The vertical singlet–triplet gap of 2-furoic acid, by partitioning

2-Furoic acid, C₅H₄O₃, has the SMILES OC(=O)c1ccco1, whose order numbers its heavy atoms. It is held planar, with these (y, z) in Å: O1 (1.00, 2.32), C2 (−0.24, 1.76), O3 (−1.26, 2.41), C4 (−0.16, 0.30), C5 (0.90, −0.58), C6 (0.33, −1.88), C7 (−1.03, −1.70), O8 (−1.34, −0.39), H on O1 (0.86, 3.28). The other hydrogens lie on the outer bisectors, with C–H = 1.09 Å. Ĥ is the Coulomb Hamiltonian of 10 π electrons (48 more are frozen) in 8 orbitals: π₁² π₂² π₃² π₄² π₅² of Hartree–Fock (RHF) in cc-pVDZ, and the 3 virtual π combinations closest to the STO-3G space. Its rounded integrals define a finite-basis problem, not the continuum one. Energies are in mEh, with totals counted from E(RHF) = −416.276 Eh. The Fock levels are π₁ −664 (44% on O8), π₂ −617 (43% on O1), π₃ −483 (49% on O3), π₄ −414, π₅ −336 (36% on C4), π₆ 165, π₇ 296 (34% on C6) and π₈ 378 (27% on C4). Percentages are uncertified weights of orbitals on atoms and, below, of vectors in excitations i → a of the RHF determinant (only the largest are listed). The active orbitals are then relaxed to minimize the mean energy of the two states below (CASSCF), and keep their names.

Bound G = E(triplet) − E(singlet) between the lowest states of each spin in these orbitals (labels in Cs), from growing sets of perturbatively selected configurations. Bounds are rounded outwards. Widths are taken from the printed bounds; other table entries, intermediate steps and diagnostics use unrounded values.

As an exception, the bounds on G come from the printed bounds on the two energies. The Ritz bound U is rounded up.

Each set starts from the heaviest configuration in its spin's lowest state, as found by an untimed diagonalization. The kept configurations give a Ritz bound U, with residual r. Replacing Ĥ's block among the others by anything smaller gives a lower bound, as a small Schur complement. Two choices are a flat floor q, and a scaled diagonal U + κ(D − U), with D each configuration's mean energy. The best q and κ are found from that whole block, and proved by Cholesky factorizations. For small r, the scaled bound is usually about U − e₂/κ, where e₂ = Σr²/(D − U) is the second-order correction.

The singlet (1176 ¹A′ states) starts from RHF's occupations. Its largest second-order terms are 5.92 (π₅² → π₆²), 4.15 (π₅² → π₇²) and 4.03 (π₄ π₅ → π₆ π₇). With a residual norm of 257.14 and q = 160, the flat bound is 81.64 − √(78.36² + 257.14²) ≈ −187.2.
kept | ms | U | ‖r‖ | q | flat bound | e₂ | κ | scaled bound | state that limits κ
1 | 590 | 3.3 | 257 | 160 | −187.2 | 64.0 | 0.25 | −153.0 | 19% π₄ → π₆
6 | 540 | −11.9 | 243 | 192 | −179.3 | 52.4 | 0.33 | −136.7 | 20% π₄ → π₆
24 | 400 | −42.2 | 193 | 216 | −155.3 | 28.7 | 0.44 | −105.2 | 25% π₄ → π₆
81 | 350 | −66.5 | 121 | 272 | −114.4 | 8.91 | 0.52 | −85.0 | 6.5% π₃ π₄ π₅ → π₆ π₇ π₈
220 | 370 | −75.5 | 57.8 | 367 | −84.9 | 1.65 | 0.58 | −78.7 | 6.4% π₃ π₄ π₅ → π₆ π₇ π₈
529 | 650 | −77.17 | 25.3 | 391 | −78.81 | 0.279 | 0.66 | −77.63 | 13% π₂² π₃ → π₆² π₇
With 220 kept, the scaled bound is 1.2 under the uncertified −77.492, and the flat one 7.4. Plain U − e₂ is no bound: with 1 kept it gives −60.7, above that −77.492.

The triplet (1512 ³A′ states) starts from π₅ → π₆. Left outside is a state that is 44% π₄ → π₆, too low for a useful κ. With a residual norm of 248.24 and q = 122, the flat bound is 150.13 − √(28.13² + 248.24²) > −99.8.
kept | ms | U | ‖r‖ | q | flat bound | e₂ | κ | scaled bound | state that limits κ
1 | 380 | 178.3 | 248 | 122 | −99.8 | – | – | – | 44% π₄ → π₆
6 | 750 | 133.3 | 232 | 209 | −72.2 | 60.4 | 0.22 | −26.2 | 58% π₃ → π₆
27 | 750 | 101.4 | 203 | 234 | −71.5 | 37.0 | 0.34 | −2.2 | 53% π₃ → π₆
101 | 720 | 76.2 | 153 | 267 | −36.5 | 17.4 | 0.45 | 34.6 | 35% π₃ → π₆
275 | 740 | 60.3 | 82.1 | 297 | 13.9 | 4.03 | 0.59 | 52.8 | 11% π₃ → π₆
682 | 1400 | 56.3 | 38.7 | 769 | 53.8 | 0.748 | 0.69 | 55.0 | 4.9% π₂² π₃ → π₆ π₇²
With 275 kept, the scaled bound is 2.6 under the uncertified 55.405, and the flat one 42. Plain U − e₂ is no bound: with 6 kept it gives 72.9, above that 55.405. Ignoring the signs outside the kept 275, as Gershgorin's discs do, would cut κ from 0.59 to −0.90.

Row by row, with the better lower bound, G lies in [−103.1, 331.3], [−14.3, 270.0], [40.0, 206.6], [101.1, 161.2], [128.3, 139.0] and [132.17, 133.93]. The last is [3.596, 3.645] eV, with a width of 1.3% of the uncertified |G| = 132.9 mEh. In this space the singlet is lower, as row 3 is the first to show.

Varying C2–C4 (moving its two sides rigidly), with new orbitals and about 45% kept:
C2–C4 | singlet | energy | triplet | energy | G
1.30 Å | ¹A′, 89% RHF's occupations | [−52.35, −51.87] | ³A′, 77% π₅ → π₆ | [71.3, 72.5] | [123.17, 124.85]
1.46 Å | ¹A′, 89% RHF's occupations | [−77.63, −77.17] | ³A′, 72% π₅ → π₆ | [55.0, 56.3] | [132.17, 133.93]
1.60 Å | ¹A′, 89% RHF's occupations | [−67.26, −66.87] | ³A′, 67% π₅ → π₆ | [70.11, 71.00] | [136.98, 138.26]
1.80 Å | ¹A′, 89% RHF's occupations | [−31.13, −30.88] | ³A′, 59% π₅ → π₆ | [109.92, 110.59] | [140.80, 141.72]

So G rises at each step from 1.30 Å to 1.80 Å.